Bazley's bounds for two particles on a 4-sphere, with Rydberg-dressed repulsion

Two spin-½ fermions on the surface of a 4-sphere in ℝ⁵ have H = −½(∇₁² + ∇₂²) + V, with V = 50/(1 + r⁶) along the chord r, for unit radius. E is the lowest level of symmetry ¹D°, whose states are functions of r times (x₁y₂ − x₂y₁)(z₁ − z₂) + (x₁z₂ − x₂z₁)(y₁ − y₂).

Bounds are rounded outwards (lower ones down, upper ones up). Gaps come from the printed numbers.

Write the state as f(r) times the free state with orbital momenta 1 and 2. On f, H = 7 + K + V, and means ⟨…⟩ have the weight r⁷(4 − r²)² on [0, 2]. Here Krᵏ = ¼k(k + 12) rᵏ − k(k + 6) rᵏ⁻², so Kr² = −16 + 7r². ⟨Krᵏ⟩ = 0 gives ⟨r²⟩ = 16/7, ⟨r⁴⟩ = 40/7, ⟨r⁶⟩ = 320/21, ⟨r⁸⟩ = 128/3 and ⟨r¹⁰⟩ = 4096/33.

K has eigenfunctions f₀ = 1 and f₁ = 1 − (7/16)r², at 0 and 7, and ⟨f₁²⟩ = ⟨1 − (7/8)r² + (49/256)r⁴⟩ = 1 − 2 + 35/32 = 3/32. If P projects on the first n, Schwarz's inequality gives Bazley's V ≥ P(PV⁻¹P)⁻¹P. K plus this smaller operator is an n × n matrix with all other levels untouched, so its levels are lower bounds. V⁻¹ = (1 + r⁶)/50 needs
⟨f₀|1 + r⁶|f₀⟩ = ⟨1 + r⁶⟩ = 1 + 320/21 = 341/21
⟨f₀|1 + r⁶|f₁⟩ = ⟨1 − (7/16)r² + r⁶ − (7/16)r⁸⟩ = 1 − 1 + 320/21 − 56/3 = −24/7
⟨f₁|1 + r⁶|f₁⟩ = ⟨1 − (7/8)r² + (49/256)r⁴ + r⁶ − (7/8)r⁸ + (49/256)r¹⁰⟩ = 4327/2464.
Normalized, V⁻¹ ≈ [[0.3248, −0.2240], [−0.2240, 0.3746]], which is inverted before rounding.
n = 1 gives the level 50/(341/21) ≈ 3.079 < 7, so E − 7 ≥ 3.079.
For n = 2, inverting and adding K gives [[5.239, 3.132], [3.132, 11.541]], with lowest eigenvalue 8.39 − √(3.151² + 3.132²) ≈ 3.947 < 16, so E − 7 ≥ 3.947.

Rayleigh–Ritz in the same functions gives upper bounds. Here are the bounds on E − 7, with gaps relative to V's shift of this level, about 3.97.
n | lower | upper | gap
1 | 3.079 | 6.426 | 84%
2 | 3.947 | 3.980 | 0.83%
4 | 3.9600 | 3.9666 | 0.17%
8 | 3.965358 | 3.965382 | 0.00060%
16 | 3.96537972469 | 3.96537972544 | 1.9×10⁻⁸%
Altogether 10.96537972469 ≤ E ≤ 10.96537972544.